Two protons and five neutrons in the 0d5/2 shell with pairing and a quadrupole force: bounds on the lowest I = 7/2, T = 3/2 level

Two protons and five neutrons occupy one j = 5/2 orbit, a finite basis of 12 states, as in the simplest model of ²³Ne on a ¹⁶O core. In MeV,
H = −2 n₀ − 0.66 n₁ − 0.1 n₂ + 0.41 n₃ + 0.5 n₄ − 0.36 n₅,
where n_J counts the pairs of angular momentum J = 0, …, 5 (isospin 1 for even J, 0 for odd). The pair energies are those of a quadrupole–quadrupole attraction, rounded, with a further 1 MeV of attraction for J = 0. Bound E, the lowest of the two levels with total spin I = 7/2 and isospin T = 3/2.

Bounds are rounded outwards (lower ones down, upper ones up), and the certificate's collected terms down. Gaps and percentages come from the printed numbers.

⟨H⟩ depends only on the mean n_J ≥ 0, so minimizing it under any conditions that every state obeys bounds E from below. There are 7·6/2 = 21 pairs, so E ≥ 21·(−2) = −42. Written as a sum over pairs, T² fixes Y = n₀ + n₂ + n₄ at T(T + 1)/2 + 3·7·5/8 = 15. Likewise I² fixes X = 2 n₁ + 6 n₂ + 12 n₃ + 20 n₄ + 30 n₅ at I(I + 1) + 7·5·j(j + 1) = 63/4 + 1225/4 = 322. These sum rules give −14.41, at n₀ = 79/10, n₄ = 71/10 and n₅ = 6.

The square of the rank-k multipole operator (k = 2, …, 5) can't be negative. Recoupled into pairs, it is G_k = 7 + 2 Σ R_k(J) n_J ≥ 0, with R_k(J) = −6(−1)^J{5/2 5/2 J; 5/2 5/2 k} (a 6j symbol). The isovector one (k ≥ 1) is G′_k = 21 + 2 (Σ_(J even) − 3 Σ_(J odd)) R_k(J) n_J ≥ 0. The five holes form pairs too. In a channel of w = 2J + 1 (singlet) or 3(2J + 1) (triplet) states, reordering the operators counts h_J = n_J + w(1 − 2·7/12) ≥ 0 of them, so n₀ ≥ 1/2, n₁ ≥ 1/2, n₂ ≥ 5/2, n₃ ≥ 7/6, n₄ ≥ 9/2 and n₅ ≥ 11/6. The SO(5) quasi-spin Casimir gives n₀ = [(7 − v)(11 − v)/4 + t(t + 1) − 15/4]/6 at seniority v and reduced isospin t. State counting allows (v, t) = (3, 1/2), so n₀ = 5/6.

Of these 17 inequalities the minimum violates eight. Each step imposes the violated one that raises the bound most. Only the closest runners-up are named, and bounds come from the unrounded minima.
1. Imposing n₀ ≤ 5/6 gives E ≥ −2.81, at n₀ = 5/6, n₂ = 212/21, n₄ = 57/14 and n₅ = 6. In its place, G₅ (which was −9.1) would give −7.40, G₃ (which was −14) would give −8.07 and G′₁ (which was −18) would give −9.79.
2. G₄ = 7 + (42 n₀ − 6 n₁ − 21 n₂ + 19 n₃ − 7 n₄ + n₅)/21 is −2.5 there. Imposing G₄ ≥ 0 gives E ≥ −0.56, at n₀ = 5/6, n₂ ≈ 8.22, n₃ = 35/24, n₄ = 333/56 and n₅ = 109/24. In its place, n₃ ≥ 7/6 would give −1.01, G′₁ (which was −18) would give −1.51 and G₅ (which was −2.0) would give −2.14.
3. G′₁ = 21 − (70 n₀ − 186 n₁ + 46 n₂ − 66 n₃ − 10 n₄ + 150 n₅)/35 is −6.49 there. Imposing G′₁ ≥ 0 gives E ≥ −0.56, at n₀ = 5/6, n₁ ≈ 0.811, n₂ ≈ 7.21, n₃ ≈ 0.985, n₄ ≈ 6.96 and n₅ ≈ 4.20. In its place, n₁ ≥ 1/2 would give −0.56.
4. Imposing n₃ ≥ 7/6 gives E ≥ −0.38, at n₀ = 5/6, n₁ ≈ 0.694, n₂ ≈ 7.21, n₃ = 7/6, n₄ ≈ 6.96 and n₅ ≈ 4.14.
Now all 17 hold, and G₄ is no longer tight. For a certificate, subtract the conditions with rounded multipliers, collect terms, and give all 21 pairs the lowest coefficient:
H ≥ H − 1.643 (5/6 − n₀) − 0.07031 G′₁ − 0.9629 h₃ − 0.8868 (Y − 15) − 0.03482 (X − 322)
≥ 22.7917 − 1.1032 n₀ − 1.1033 n₁ − 1.1034 n₂ − 1.1034 n₃ − 1.1033 n₄ − 1.1033 n₅
≥ 22.7917 − 21·1.1034 ≥ −0.38.
Leaving out one group at a time, the linear program falls to −2.86 without seniority, to −0.56 without the G′_k and to −0.56 without the hole pairs, and can spare the even-rank G_k or the odd-rank G_k.

Trial states in this sector bound E from above. The best I = 7/2, T = 3/2 vector in 6 determinants (10 ms), with n_J ≈ 0.83, 0.99, 5.74, 1.84, 8.42, 3.17, gives E ≤ 0.93. (A state of greatest G₂ does as well, to two decimals.) The best vector's excess of 1.31 MeV over −0.38 comes from the certificate's terms (multiplier times value in the unrounded state), led by 0.07031·9.36 for G′₁ (50%) and 0.9629·0.674 for h₃ (50%).

For O of the form a†a†a† (T1) or a†a†a (T2), the three-body terms of O†O + OO† ≥ 0 cancel, which leaves 25 matrix conditions on the n_J, of size ≤ 6. Step 4 violates eight, above all T2 at rank 7/2 and isospin 1/2. That one implies 5 n₀ + 169 n₁ − 55 n₂ + 188 n₃ + 22 n₄ − 66 n₅ ≥ 0, where step 4 has −176, and this cut alone gives 0.02. With all 25, a minimum (uncertified) has n_J ≈ 0.83, 1.01, 6.31, 1.37, 7.85, 3.62.
conditions | E ≥ | gap | time
sum rules | −14.41 | 614% | <1 ms
linear program | −0.38 | 52% | <1 ms
+ T1 | 0.00 | 37% | 20 ms
+ T2 | 0.21 | 29% | 30 ms
Gaps to the upper bound are shares of the 2.5 MeV spread of the pair energies. So 0.21 ≤ E ≤ 0.93 MeV, with the lower bound from the T2 row, whose own certificate isn't printed.

Adding ⟨H⟩ ≤ 0.93 and extremizing each n_J encloses its mean in the true lowest state.
J | linear program | + T1, T2
0 | 0.83 to 0.84 | 0.83 to 0.84
1 | 0.50 to 2.15 | 0.50 to 1.59
2 | 4.30 to 7.21 | 5.00 to 6.54
3 | 1.16 to 2.13 | 1.35 to 2.13
4 | 6.95 to 9.87 | 7.63 to 9.17
5 | 2.68 to 4.14 | 2.92 to 3.63